The ground-state spin of Mn₈ as an 8-site fragment of the triangular lattice

Sites 1, 3, 4, 5, 6, 8 are Mn⁴⁺ (s = 3/2); sites 2, 7 are Mn³⁺ (s = 2). H = Σ J Sᵢ·Sⱼ over 11 bonds (model values, cm⁻¹):
J = 30 on 2–3, 2–6, 3–7, 6–7
J = 20 on 1–4, 2–5, 3–4, 3–6, 4–7, 5–6, 5–8
Without diagonalizing, which total spin from 0 to 13 has the least energy E(S)? M is the total Sᶻ.

Bounds are rounded outwards (lower ones down, upper ones up). Differences and the percentage come from the printed bounds.

Lieb–Mattis fails on the loop 2–3–6–2, with its 3 antiferromagnetic bonds. A best collinear state turns 3, 4, 5, 6 down and frustrates 3–4, 3–6, 5–6, for an energy −705 + 2×135 = −435 and |M| = 1.

S(A) sums the spins on the sites A, and a ⊗ b → c gives the sizes of two spins and of their sum. In a coupled state Sᵢ acts as gᵢS(A) (projection theorem), with g = 1 at first. Joining A to B adds the energy K times the product S(A)·S(B), where K = Σ J gᵢgⱼ over the bonds between them:
  Align S(2,7) to 4: g = 1/2.
  Align S(3,6) to 3: g = 1/2, inner bonds 20×2.25 = 45.
  S(2,7) with S(3,6), 4 ⊗ 3 → 1: product (2 − 20 − 12)/2 = −15, K = 4×30×(1/2)×(1/2) = 30, energy −450; g scales by (20 − 15)/2 = 5/2 and −3/2.
  S₁ with S(2,3,6,7), 3/2 ⊗ 1 → 5/2: product (8.75 − 3.75 − 2)/2 = 1.5, K = 0, energy 0; g scales by (3.75 + 1.5)/8.75 = 3/5 and 2/5.
  S(1,2,3,6,7) with S₄, 5/2 ⊗ 3/2 → 1: product (2 − 8.75 − 3.75)/2 = −5.25, K = 20×(3/5) + 20×(−3/10) + 20×(1/2) = 16, energy −84; g scales by (8.75 − 5.25)/2 = 7/4 and −3/4.
  S(1,2,3,4,6,7) with S₈, 1 ⊗ 3/2 → 5/2: product (8.75 − 2 − 3.75)/2 = 1.5, K = 0, energy 0; g scales by (2 + 1.5)/8.75 = 2/5 and 3/5.
  S(1,2,3,4,6,7,8) with S₅, 5/2 ⊗ 3/2 → 1: product (2 − 8.75 − 3.75)/2 = −5.25, K = 20×(7/20) + 20×(−21/100) + 20×(3/5) = 14.8, energy −77.7.
So min E ≤ 45 − 450 − 84 − 77.7 = −566.7, with S = 1. A matrix-product state certifies E(1) ≤ −591.63. Any sector with a lower bound above that is out.

Split H − 60M into solvable pieces, whose minima add up to a lower bound. M′ is a piece's own M:
  20 S₁·S₄ − 40M′ is least at 3/2 ⊗ 3/2 → 1: 20×(−2.75) − 40×1 = −95; likewise S₅·S₈
  20 S₂·S₃ − 30M′ is least at 2 ⊗ 3/2 → 1/2: 20×(−4.5) − 30×(1/2) = −105; likewise S₆·S₇
  5 S(2,3,6)² − 5M′ is least at spin 0: 5×0 − 5×0 = 0; likewise S(3,6,7)²
  10 S(2,5,6)² − 20M′ is least at spin 0: 10×0 − 20×0 = 0; likewise S(3,4,7)²
Bonds in several pieces get their full J: 20 + 10 = 30 on 2–3, 2–6; 2×10 = 20 on 3–6 (and bonds equivalent by symmetry). The pieces' fields total 40 on 1, 8; 30 + 20 + 5 = 55 on 2, 7; 30 + 20 + 2×5 = 60 on 3, 6; 40 + 20 = 60 on 4, 5. The field missing on single spins costs at most 2×20×(3/2) + 2×5×2 = 80. Subtract the squares' s(s+1) terms, 405. The sum is −2×95 − 2×105 − 80 − 405 = −885, so at M = S, E(S) ≥ −885 + 60S. That reaches −591.63 at S ≈ 4.89, and excludes S ≥ 5.

A moment bound minimizes ⟨H⟩ requiring only ⟨O†O⟩ ≥ 0 for spin polynomials O of a given degree (at degree 3, scalars and vectors on connected sites), and that S² acts as S(S+1) in the moments used. Optimality adds two facts about a sector's lowest state: ⟨[H, Sᵢ·Sⱼ×Sₖ]⟩ = 0, and ⟨[O, [H, O]]⟩ ≥ 0 for O = Σ c Sᵢ·Sⱼ. Certified bounds on E(S) (costs are for S = 1), with a dash where one wasn't run:
S | multiplets | degree 1 (16 moments, <0.1 s) ≥ | degree 2 (230, 0.1 s) ≥ | + optimality (230, 0.2 s) ≥ | + degree 3 (825, 0.7 s) ≥ | trial ≤
0 | 460 | −716.02 | −593.50 | −591.68 | −587.22 | −586.32
1 | 1280 | −724.27 | −600.03 | −598.17 | −593.13 | −591.63
2 | 1835 | −717.66 | −588.04 | −585.79 | −579.36 | −576.12
3 | 2045 | −697.57 | −560.46 | – | – | –
4 | 1930 | −662.89 | −518.56 | – | – | –
The spins not listed are already excluded.

Degree 1 removes none; degree 2 removes S = 2, 3 and 4; optimality removes none; degree 3 removes S = 0. E(1) is enclosed to 1.5 cm⁻¹ (0.25% of 591.63). So the ground state has S = 1, as the collinear state suggests. The lowest level of another spin lies between −587.22 + 591.63 = 4.41 and −586.32 + 593.13 = 6.81 cm⁻¹ higher.

Uncertified mean ⟨Sᶻᵢ⟩ at M = S = 1 in the last relaxation (trial state in brackets): 0.59 (0.60) on {1,8}, 0.90 (0.92) on {2,7}, −0.54 (−0.56) on {3,6}, −0.45 (−0.46) on {4,5}.